A one-dimensional mixture of three Bose gases with contact repulsion

Spinless particles fill an infinite line, with ħ = 1, total density 1 and pair potentials λc δ(x − x′). We bound the ground-state energy per particle, E, at λ = 0.02, 0.2, 1 and 10.

Species | Density | Mass | c with A | c with B | c with C
A (boson) | 0.2 | 1 | 4 | 3 | 0
B (boson) | 0.6 | 2 | 3 | 4 | 1
C (boson) | 0.2 | 2 | 0 | 1 | 2

Bounds on E and e(γ) are rounded outwards (lower ones down, upper ones up). Gaps come from the printed numbers.

A Lieb–Liniger gas of density n, inverse mass μ and coupling g has the energy density μn³e(γ)/2, with γ = g/(μn). Here e rises from γ at weak coupling to π²/3, and is enclosed from its integral equation, at the unrounded γ. The lowest state of any symmetry is bosonic, so this is a lower bound for any set of species that share μ and g. Split H into such pieces, where the μ's of those that hold a species add to at most its 1/mass, and the g's of those that hold a pair to at most its λc. The pieces' energies add to a lower bound.

λ | Piece | n | μ | g | γ | e(γ) ≥ | Energy
0.02 | AB | 0.8 | 0.38 | 0.06 | 0.197 | 0.16267 | 0.015825
0.02 | BC | 0.8 | 0.119 | 0.02 | 0.210 | 0.17206 | 0.005242
0.02 | A | 0.2 | 0.62 | 0.02 | 0.161 | 0.13548 | 0.000336
0.02 | C | 0.2 | 0.381 | 0.02 | 0.262 | 0.20984 | 0.000320
So E ≥ 0.02172.
0.2 | AB | 0.8 | 0.38 | 0.6 | 1.97 | 1.041 | 0.10127
0.2 | BC | 0.8 | 0.12 | 0.2 | 2.08 | 1.078 | 0.03312
0.2 | A | 0.2 | 0.62 | 0.2 | 1.61 | 0.9074 | 0.00225
0.2 | C | 0.2 | 0.38 | 0.2 | 2.63 | 1.250 | 0.00190
So E ≥ 0.1385.
1 | AB | 0.8 | 0.38 | 3 | 9.87 | 2.301 | 0.2238
1 | BC | 0.8 | 0.119 | 1 | 10.5 | 2.345 | 0.0714
1 | A | 0.2 | 0.62 | 1 | 8.06 | 2.152 | 0.0053
1 | C | 0.2 | 0.381 | 1 | 13.1 | 2.491 | 0.0038
So E ≥ 0.304.
10 | AB | 0.8 | 0.38 | 30 | 98.7 | 3.160 | 0.3074
10 | BC | 0.8 | 0.12 | 10 | 104 | 3.167 | 0.0973
10 | A | 0.2 | 0.62 | 10 | 80.6 | 3.132 | 0.0078
10 | C | 0.2 | 0.38 | 10 | 132 | 3.192 | 0.0049
So E ≥ 0.417.

From above, a group of species shares one Lieb–Liniger wavefunction, with μ averaged over its particles and g over its pairs. Groups that overlap are independent, and add the mean field λc n n′ for each two of their species. Separate domains divide the line; n is then the density inside one, and its energy is weighted by its share.

λ | Group | Domain (share) | n | μ | g | γ | e(γ) ≤ | Energy
0.02 | AB | 1 (1) | 0.8 | 0.625 | 0.0725 | 0.145 | 0.12293 | 0.019669
0.02 | C | 1 (1) | 0.2 | 0.5 | 0.04 | 0.400 | 0.30292 | 0.000606
Mean field adds 0.002400, so E ≤ 0.02268.
0.2 | A | 1 (0.3) | 2/3 | 1 | 0.8 | 1.20 | 0.73339 | 0.03260
0.2 | C | 1 (0.3) | 2/3 | 0.5 | 0.4 | 1.20 | 0.73339 | 0.01630
0.2 | B | 2 (0.7) | 6/7 | 0.5 | 0.8 | 1.87 | 1.0032 | 0.11056
So E ≤ 0.1595.
1 | A | 1 (0.31) | 20/31 | 1 | 4 | 6.20 | 1.946 | 0.0810
1 | C | 1 (0.31) | 20/31 | 0.5 | 2 | 6.20 | 1.946 | 0.0405
1 | B | 2 (0.69) | 20/23 | 0.5 | 4 | 9.20 | 2.251 | 0.2553
So E ≤ 0.377.
10 | A | 1 (0.32) | 0.625 | 1 | 40 | 64.0 | 3.094 | 0.1209
10 | C | 1 (0.32) | 0.625 | 0.5 | 20 | 64.0 | 3.094 | 0.0604
10 | B | 2 (0.68) | 15/17 | 0.5 | 40 | 90.7 | 3.150 | 0.3679
So E ≤ 0.550.

Method | λ = 0.02 | λ = 0.2 | λ = 1 | λ = 10
E ≥, pieces of one species (0.07 s per λ) | 0.01330 | 0.0775 | 0.151 | 0.191
E ≥, pieces of up to two species (0.05 s) | 0.02172 | 0.1385 | 0.304 | 0.417
E ≥, pieces of up to three species (0.06 s) | 0.02172 | 0.1385 | 0.304 | 0.417
E ≤, all independent | 0.02291 | 0.1736 | 0.632 | 4.992
E ≤, one group | 0.02323 | 0.1737 | 0.499 | 0.904
E ≤, all apart | 0.03033 | 0.2127 | 0.551 | 0.895
E ≤, best grouping | 0.02268 | 0.1595 | 0.377 | 0.550
best gap/upper bound | 4.2% | 13% | 19% | 24%